Strictly correlated electrons in As⁸⁺ 1s² (2s,2p)⁸ (3s,3p)⁸ 3d⁷

In the continuum and atomic units, As⁸⁺ is given a spherical model density ρ by Slater's rules, with ζ rounded to two decimals. Each shell's radial distribution is ∝ r²ⁿ exp(−2ζr): 1s² has n = 1, ζ = 33 − 0.3 = 32.7; (2s,2p)⁸ has n = 2, ζ = (33 − 7·0.35 − 2·0.85)/2 → 14.43; (3s,3p)⁸ has n = 3, ζ = (33 − 7·0.35 − 8·0.85 − 2)/3 → 7.25; 3d⁷ has n = 3, ζ = (33 − 6·0.35 − 18)/3 → 4.3. Pairs at distance d repel with w = 1/d. V is the least mean repulsion of any plan, a joint distribution of the 25 positions with density ρ.

Bounds on V are rounded outwards (lower ones down, upper ones up), and percentages come from the printed numbers unless stated otherwise. Each ⟨1/r⟩_k is rounded up.

Per electron, the shells have
shell | ⟨1/r⟩ | ⟨r⟩ | ⟨r²⟩ | mean 1/d with itself and later shells
1s | 32.7 | 0.0459 | 0.00281 | 20.44, 7.064, 2.416, 1.433
2sp | 7.21 | 0.173 | 0.0360 | 5.242, 2.373, 1.430
3sp | 2.42 | 0.483 | 0.266 | 1.872, 1.330
3d | 1.43 | 0.814 | 0.757 | 1.110
The Hartree energy is U = ½∬ρρ/d ≈ 2·20.44 + 16·7.064 + 16·2.416 + 14·1.433 + 32·5.242 + 64·2.373 + 56·1.430 + 32·1.872 + 56·1.330 + 24.5·1.110 ≈ 773.9. The unrounded terms give 773.877, which is used below.

A first bound uses only ∫r²ρ ≈ 2·0.002806 + 8·0.03602 + 8·0.2663 + 7·0.7572 ≈ 7.725. As Σ_{i<j} d² = 25Σ|r_i|² − |Σr_i|², the mean d² of the 300 pairs is at most (1/12)·7.725 ≈ 0.6438, and since w is falling and convex in d², V is at least 300 times w at that d²: V ≥ 373.

A simple plan puts electron k in the k-th concentric shell of unit charge, in a random direction. By Newton's theorem it sees the inner ones as central charges, so V ≤ Σ(k − 1)⟨1/r⟩_k ≤ 1·19.4 + 2·12.6 + 3·9.50 + 4·7.84 + 5·6.71 + 6·5.86 + 7·5.14 + 8·4.52 + 9·3.96 + 10·3.47 + 11·3.05 + 12·2.71 + 13·2.44 + 14·2.22 + 15·2.04 + 16·1.88 + 17·1.73 + 18·1.60 + 19·1.47 + 20·1.35 + 21·1.23 + 22·1.10 + 23·0.954 + 24·0.749 ≤ 709.

Upper bounds. The mean number N(r) within r is 1, 2, … at r = 0.0394, 0.0670, 0.0939, 0.117, 0.139, 0.160, 0.183, 0.208, 0.237, 0.270, 0.309, 0.350, 0.390, 0.431, 0.471, 0.513, 0.556, 0.603, 0.654, 0.712, 0.779, 0.863, 0.973, 1.15. Cut ρ into 2500 thin shells of equal weight, deal them into 100 equally likely configurations, optimize each one's angles and rotate it at random. Placing electrons at N(r) = t, 1 + t, 2 + t, … for 0 < t < 1 gives V ≤ 643.37, the zigzag t, 2 − t, 2 + t, 4 − t, 4 + t, … gives 641.95, and annealing the deal gives 641.75 (16 s).

Lower bounds. Suppose w ≥ g = u(r) + u(r′) + Σ_{l≤L} K_l(r, r′) P_l(cos θ) at all radii and mutual angles θ, where each kernel K_l is positive semidefinite. Summed over all pairs and self-pairs, its term is a sum of squared multipole moments, which average at least those of ρ (zero for l > 0). So V ≥ 24∫ρu + ½∬ρρK₀ − ½Σ∫ρK_l(r, r). A semidefinite program finds g in 22 radial splines, and interval arithmetic checks it everywhere, lowering it slightly where needed. Gaps to the best plan are relative to U − V ≈ 132:
L | unknowns | V ≥ | gap | time | g at r = r′ = 0.37
0 | 253 | 498.36 | 109% | 8 s | 1.35
1 | 506 | 615.39 | 20% | 11 s | 1.91 + 0.83 cos θ
2 | 759 | 634.32 | 5.6% | 14 s | 2.07 + 1.07 cos θ + 0.35 P₂
3 | 1012 | 640.42 | 1.0% | 19 s | 2.18 + 1.27 cos θ + 0.57 P₂ + 0.18 P₃
4 | 1265 | 641.17 | 0.44% | 26 s | 2.23 + 1.36 cos θ + 0.69 P₂ + 0.27 P₃ + 0.06 P₄
6 | 1771 | 641.20 | 0.42% | 32 s | 2.23 + 1.37 cos θ + 0.70 P₂ + 0.28 P₃ + 0.07 P₄ + 0.01 P₅
Terms of g under 0.005 in size are left out.

So 641.20 ≤ V ≤ 641.75, and rounding outwards, −132.68 ≤ V − U ≤ −132.12. What follows is uncertified. In the best plan, multipole fluctuations account for 4% of the unrounded gap (l = 1), 8% (l = 2), 7% (l = 3), 6% (l = 4) and 3% (l = 5). The rest is any other l, w − g on the plan's pairs, and discretization. The point-charge-plus-continuum model of V − U, −1.451∫ρ^(4/3) + 0.005317∫|∇ρ|²/ρ^(4/3) ≈ −138.00 + 5.88 = −132.12, lies inside that bracket.

The bound's derivative approximates the Kantorovich potential v = δV/δρ; a trap −v would balance the repulsion. The last three columns are averages over the best plan, for an electron at r and for the count within r:
r | N(r) | ρ | v − v(1.5) | r² × outward force | distance to nearest neighbour | count's variance
0.017 | 0.21 | 7417 | 94.3 | 0.05 | 0.081 | 0.2
0.029 | 0.60 | 3534 | 91.8 | 0.20 | 0.075 | 0.2
0.1 | 3.25 | 331 | 72.1 | 2.51 | 0.10 | 0.2
0.16 | 6.00 | 143 | 59.1 | 4.77 | 0.14 | 0.7
0.22 | 8.45 | 57 | 49.3 | 6.94 | 0.19 | 1.0
0.32 | 11.28 | 19 | 37.6 | 9.90 | 0.26 | 0.3
0.42 | 13.73 | 11 | 29.4 | 12.38 | 0.34 | 0.6
0.53 | 16.40 | 6.6 | 22.7 | 14.77 | 0.40 | 0.8
0.66 | 19.12 | 3.3 | 16.8 | 16.91 | 0.50 | 1.0
0.84 | 21.75 | 1.3 | 11.0 | 19.12 | 0.62 | 0.6
1.3 | 24.49 | 0.11 | 2.29 | 22.07 | 0.98 | 0.3
1.5 | 24.81 | 0.034 | 0 | 22.44 | 1.1 | 0.2

How closely the rounded series for g follow w at r = r′ = 0.37:
θ | w | L = 1 | L = 2 | L = 4 | L = 6
15° | 10.35 | 2.71 | 3.42 | 4.42 | 4.46
30° | 5.22 | 2.63 | 3.22 | 3.93 | 3.94
45° | 3.53 | 2.50 | 2.91 | 3.29 | 3.29
60° | 2.70 | 2.33 | 2.56 | 2.69 | 2.69
75° | 2.22 | 2.12 | 2.21 | 2.22 | 2.22
90° | 1.91 | 1.91 | 1.90 | 1.91 | 1.91
105° | 1.70 | 1.70 | 1.65 | 1.70 | 1.70
120° | 1.56 | 1.50 | 1.49 | 1.56 | 1.56
150° | 1.40 | 1.19 | 1.36 | 1.40 | 1.39
180° | 1.35 | 1.08 | 1.35 | 1.35 | 1.34

Each program's dual is a relaxed pair distribution. In any plan 25 + 2⟨Σ_{i<j} P_l(cos θ)⟩ is a mean square, but these distributions need to keep it nonnegative only for l ≤ L:
l | L = 1 | L = 2 | L = 4 | L = 6 | plan
1 | 0.3 | 0.1 | 0.3 | 0.3 | 0.4
2 | −264 | 2.2 | 1.0 | 0.9 | 0.7
3 | 58 | −248 | 5 | 5 | 4
4 | 231 | 212 | 11 | 11 | 14
5 | −15 | 3 | −29 | 10 | 17
6 | −131 | 180 | 112 | 112 | 72